Quantum free energy of a well with threefold symmetry at T = 1/2

With ħ and Boltzmann's constant 1, H = (p_x² + p_y²)/2 + V on the whole plane, and V = (x² − y² + (1/2)x)² + (2xy − (1/2)y)² + (1/4)(x² + y²)². Bound F = −T ln Z, where Z = tr e^(−H/T).

Bounds are rounded outwards (lower ones down, upper ones up), and the gaps between them come from the printed numbers, unless stated otherwise.

Expanded, V = (5/4)x⁴ + (5/2)x²y² + (5/4)y⁴ + x³ − 3xy² + (1/4)x² + (1/4)y².

Take a Gaussian state centred at 0 with covariances [2/9, 0; 0, 2/9] in position and [6/5, 0; 0, 6/5] in momentum. By Wick, ⟨x⁴⟩ = 4/27, ⟨x²y²⟩ = 4/81, ⟨y⁴⟩ = 4/27, ⟨x³⟩ = 0, ⟨xy²⟩ = 0, ⟨x²⟩ = 2/9 and ⟨y²⟩ = 2/9, so ⟨H⟩ = 6/5 + 5/27 + 10/81 + 5/27 + 1/18 + 1/18 = 731/405. The covariances' product has eigenvalues (n + ½)² = 4/15, 4/15, and those Bose occupations give the entropy S = Σ[(n + 1)ln(n + 1) − n ln n] ≈ 0.16787. Any state has ⟨H⟩ − TS ≥ F (Gibbs–Bogoliubov), so F ≤ 1.7211.

Oscillator states |n,m⟩ of frequencies 7/3 and 7/3 have ⟨H⟩ = (135/392)n² + (45/98)nm + (135/392)m² + (2173/1176)n + (2173/1176)m + 1019/588, whose lowest values are 1.733, 3.925, 3.925, 6.577, 6.806, 6.806. By Peierls's inequality their Boltzmann factors sum to at most Z, so all those with n, m ≤ 17 together give F ≤ 1.7207.

From below, V = (5/8)x² + (5/8)y² − 25/64 + P with P = (x² − y² + (1/2)x)² + (2xy − (1/2)y)² + (1/4)(x² + y² − 5/4)² ≥ 0. Dropping P lowers every level, and leaves a harmonic well with floor −25/64 and ω² = 5/4, 5/4. The floor plus Σ T ln(2 sinh(ω/2T)), about −0.39063 + 0.50250 + 0.50250, gives F ≥ 0.6143.

Golden–Thompson, tr e^(A+B) ≤ tr e^A e^B, puts F above its classical value: Z ≤ (T/2π) ∫e^(−V/T). The first factor is 0.07958, and interval arithmetic puts the integral at most 1.690, so F ≥ 1.0031.

Jensen's inequality for paths about their centroid (Feynman–Hibbs) smears V with variance 1/(12T) = 1/6 into (5/4)x⁴ + (5/2)x²y² + (5/4)y⁴ + x³ − 3xy² + (23/12)x² + (23/12)y² + 13/36. The same formula then bounds Z from below, with an integral of at least 0.33079, so F ≤ 1.8187.

Another split, picked for its gap in a larger basis, is V = (5/2)x² + (5/2)y² − 25/4 + P with P = (x² − y² + (1/2)x)² + (2xy − (1/2)y)² + (1/4)(x² + y² − 5)². Now keep P, and let Π project on the harmonic well's states of few quanta. The levels of ΠHΠ bound F from above. Replacing P by the smaller PΠ(ΠPΠ)⁻¹ΠP (Bazley–Fox) bounds it from below, and changes only finitely many harmonic levels, so the rest sum exactly. Gaps are relative to the estimated mean energy above V's minimum, Δ ≈ 1.74.
quanta | states | F ≥ | F ≤ | gap/Δ | time
1 | 3 | −0.152 | 1.719 | 108% | <0.01 s
2 | 6 | 1.244 | 1.715 | 27% | <0.01 s
4 | 15 | 1.642 | 1.665 | 1.3% | <0.01 s
6 | 28 | 1.6571 | 1.6586 | 0.086% | 0.01 s
8 | 45 | 1.65773 | 1.65818 | 0.026% | 0.01 s
12 | 91 | 1.6579333 | 1.6579420 | 0.00050% | 0.04 s
16 | 153 | 1.6579377 | 1.6579384 | 4.0×10⁻⁵% | 0.08 s
With 45 states the first levels lie in [1.6748, 1.6753], [3.704, 3.706], [3.704, 3.706], [6.22, 6.26], [6.23, 6.26], [6.23, 6.26]. With the first split, 45 states would leave an unrounded gap of 1.4% of Δ. That split's harmonic bound beats the first row's lower bound.

These are the bounds on F over a range of temperatures, with each simple method's parameters chosen anew.
T | harmonic: F ≥ | classical: F ≥ | 153 states | Gaussian: F ≤ | Peierls: F ≤ | Hibbs: F ≤
1 | −0.034 | 0.953 | [1.415, 1.416] | 1.522 | 1.521 | 1.456
1/2 | 0.614 | 1.003 | [1.657, 1.658] | 1.722 | 1.721 | 1.819
1/4 | 0.740 | 0.766 | [1.674, 1.675] | 1.730 | 1.730 | 2.473
1/8 | 0.749 | 0.517 | [1.675, 1.676] | 1.730 | 1.730 | 5.627